A sum of squares for an Anderson impurity model on a graph of six sites and eight bonds

The operator cᵢσ removes an electron of spin σ, with nᵢσ = c†ᵢσcᵢσ and nᵢ = nᵢ↑ + nᵢ↓. Summing over both spins, over all sites and over the bonds 1–2, 1–3, 2–4, 2–5, 3–4, 3–5, 4–6, 5–6, H = −Σ t(c†ᵢσcⱼσ + h.c.) + Σ U nᵢ↑nᵢ↓ + Σ ε nᵢ. There are N particles. Enclose the lowest eigenvalue E₀ for
  t = 3; U = 4 on site 1 and 0 elsewhere; ε = −4 on site 1 and 0 elsewhere; N = 6

Bounds are rounded outwards (lower ones down, upper ones up). Percentages come from the rounded numbers as printed.

The aim is to write the energy as a constant plus squares A†A, whose means cannot be negative. H is unchanged by complex conjugation, ↑ ↔ ↓ and the site permutations (2 3) and (4 5). Average the ground state over the group that these generate, and write ≃ between operators that then have equal means. Then H ≃ −8n₁↑ − 24c†₁↑c₂↑ − 48c†₂↑c₄↑ − 24c†₄↑c₆↑ + 4n₁↑n₁↓. Take
  A₁ = 2c₁↑ − 4c₂↑ − 4c₃↑ + 3c₄↑ + 3c₅↑ − 2c₆↑
    A₁†A₁ = 4n₁↑ + 16n₂↑ + 16n₃↑ + 9n₄↑ + 9n₅↑ + 4n₆↑ − (8c†₁↑c₂↑ + 8c†₁↑c₃↑ − 6c†₁↑c₄↑ − 6c†₁↑c₅↑ + 4c†₁↑c₆↑ − 16c†₂↑c₃↑ + 12c†₂↑c₄↑ + 12c†₂↑c₅↑ − 8c†₂↑c₆↑ + 12c†₃↑c₄↑ + 12c†₃↑c₅↑ − 8c†₃↑c₆↑ − 9c†₄↑c₅↑ + 6c†₄↑c₆↑ + 6c†₅↑c₆↑ + h.c.) ≃ 4n₁↑ + 32n₂↑ + 18n₄↑ + 4n₆↑ − 32c†₁↑c₂↑ + 24c†₁↑c₄↑ − 8c†₁↑c₆↑ + 32c†₂↑c₃↑ − 96c†₂↑c₄↑ + 32c†₂↑c₆↑ + 18c†₄↑c₅↑ − 24c†₄↑c₆↑
  A₂ = 5c†₁↑ + 2c†₂↑ + 2c†₃↑ − 2c†₆↑ − n₁↓c†₁↑
    A₂†A₂ = 37 − 25n₁↑ − 9n₁↓ − 4n₂↑ − 4n₃↑ − 4n₆↑ + 9n₁↑n₁↓ − (10c†₁↑c₂↑ + 10c†₁↑c₃↑ − 10c†₁↑c₆↑ + 4c†₂↑c₃↑ − 4c†₂↑c₆↑ − 4c†₃↑c₆↑ − 2n₁↓c†₁↑c₂↑ − 2n₁↓c†₁↑c₃↑ + 2n₁↓c†₁↑c₆↑ + h.c.) ≃ 37 − 34n₁↑ − 8n₂↑ − 4n₆↑ − 40c†₁↑c₂↑ + 20c†₁↑c₆↑ − 8c†₂↑c₃↑ + 16c†₂↑c₆↑ + 9n₁↑n₁↓ + 8n₁↑c†₁↓c₂↓ − 4n₁↑c†₁↓c₆↓
  A₃ = c†₁↑ + 2c†₂↑ + 2c†₃↑ + 2c†₄↑ + 2c†₅↑ + 2c†₆↑
    A₃†A₃ = 21 − n₁↑ − 4n₂↑ − 4n₃↑ − 4n₄↑ − 4n₅↑ − 4n₆↑ − (2c†₁↑c₂↑ + 2c†₁↑c₃↑ + 2c†₁↑c₄↑ + 2c†₁↑c₅↑ + 2c†₁↑c₆↑ + 4c†₂↑c₃↑ + 4c†₂↑c₄↑ + 4c†₂↑c₅↑ + 4c†₂↑c₆↑ + 4c†₃↑c₄↑ + 4c†₃↑c₅↑ + 4c†₃↑c₆↑ + 4c†₄↑c₅↑ + 4c†₄↑c₆↑ + 4c†₅↑c₆↑ + h.c.) ≃ 21 − n₁↑ − 8n₂↑ − 8n₄↑ − 4n₆↑ − 8c†₁↑c₂↑ − 8c†₁↑c₄↑ − 4c†₁↑c₆↑ − 8c†₂↑c₃↑ − 32c†₂↑c₄↑ − 16c†₂↑c₆↑ − 8c†₄↑c₅↑ − 16c†₄↑c₆↑
  A₄ = 2n₆↑ − c†₆↑c₄↑ − c†₆↑c₅↑ (a G condition, as squares of one-body operators are called)
    A₄†A₄ = n₄↑ + n₅↑ + 4n₆↑ − n₄↑n₆↑ − n₅↑n₆↑ + (c†₄↑c₅↑ − 2c†₄↑c₆↑ − 2c†₅↑c₆↑ − n₆↑c†₄↑c₅↑ + h.c.) ≃ 2n₄↑ + 4n₆↑ + 2c†₄↑c₅↑ − 8c†₄↑c₆↑ − 2n₄↑n₆↑ − 2n₆↑c†₄↑c₅↑
Let W = A₁†A₁ + A₂†A₂ + 3A₃†A₃ + 3A₄†A₄, and compare it with the energy term by term:
operator | coefficient in W | in 4H
c†₁↑c₂↑ | −32 − 40 + 3·(−8) = −96 | −96
c†₂↑c₄↑ | −96 + 3·(−32) = −192 | −192
c†₄↑c₆↑ | −24 + 3·(−16) + 3·(−8) = −96 | −96
n₁↑n₁↓ | 9 | 16
n₁↑ | 4 − 34 + 3·(−1) = −33 | −32
c†₁↑c₄↑ | 24 + 3·(−8) = 0 | 0
c†₁↑c₆↑ | −8 + 20 + 3·(−4) = 0 | 0
n₂↑ | 32 − 8 + 3·(−8) = 0 | 0
c†₂↑c₃↑ | 32 − 8 + 3·(−8) = 0 | 0
c†₂↑c₆↑ | 32 + 16 + 3·(−16) = 0 | 0
n₄↑ | 18 + 3·(−8) + 3·2 = 0 | 0
c†₄↑c₅↑ | 18 + 3·(−8) + 3·2 = 0 | 0
n₆↑ | 4 − 4 + 3·(−4) + 3·4 = 0 | 0
n₁↑c†₁↓c₂↓ | 8 | 0
n₁↑c†₁↓c₆↓ | −4 | 0
n₄↑n₆↑ | 3·(−2) = −6 | 0
n₆↑c†₄↑c₅↑ | 3·(−2) = −6 | 0
1 | 37 + 3·21 = 100 | 0
So 4H ≃ W − 100 + n₁↑ + 7n₁↑n₁↓ + 6n₄↑n₆↑ − 8n₁↑c†₁↓c₂↓ + 4n₁↑c†₁↓c₆↓ + 6n₆↑c†₄↑c₅↑. As ⟨W⟩ ≥ 0 and products of n's have means in [0, 1] and the other terms in [−½, ½], E₀ ≥ (−100 − 4 − 2 − 3)/4 = −109/4 = −27.25.

For an upper bound, fill the orthogonal orbitals (−1, 3, −1, 2, 3, 3), (2, 2, −1, −1, 0, −1) and (1, 0, 1, 1, 0, 0) with both spins. Then γᵢⱼ = ⟨c†ᵢcⱼ⟩ for one spin is the sum of vᵢvⱼ/|v|² over the orbitals v, so γ₁₁ = 8/11, γ₂₂ = 7/11, γ₃₃ = 5/11, γ₄₄ = 6/11, γ₅₅ = γ₁₂ = γ₂₅ = γ₄₆ = γ₅₆ = 3/11, γ₆₆ = γ₃₄ = 4/11, γ₁₃ = 2/11, γ₂₄ = 0, γ₃₅ = −1/11. By Wick's theorem, ⟨nᵢnⱼ⟩ = γᵢᵢγⱼⱼ − γᵢⱼ², without the last term for opposite spins, so ⟨n₁↑n₁↓⟩ = 64/121. This gives −48·(3/11) − 12·(2/11) − 12·(4/11) − 12·(−1/11) = −204/11 from the hopping, 4·(64/121) = 256/121 from the interaction and −8·(8/11) = −64/11 from the site terms. So ⟨H⟩ = −2692/121 ≤ −22.2479.

Hence −27.25 ≤ E₀ ≤ −22.2479, a gap of 27% of the energy that the trial state gains by hopping (18.545). Numerically (uncertified) E₀ ≈ −24.1090, so the lower bound has 63% of the slack.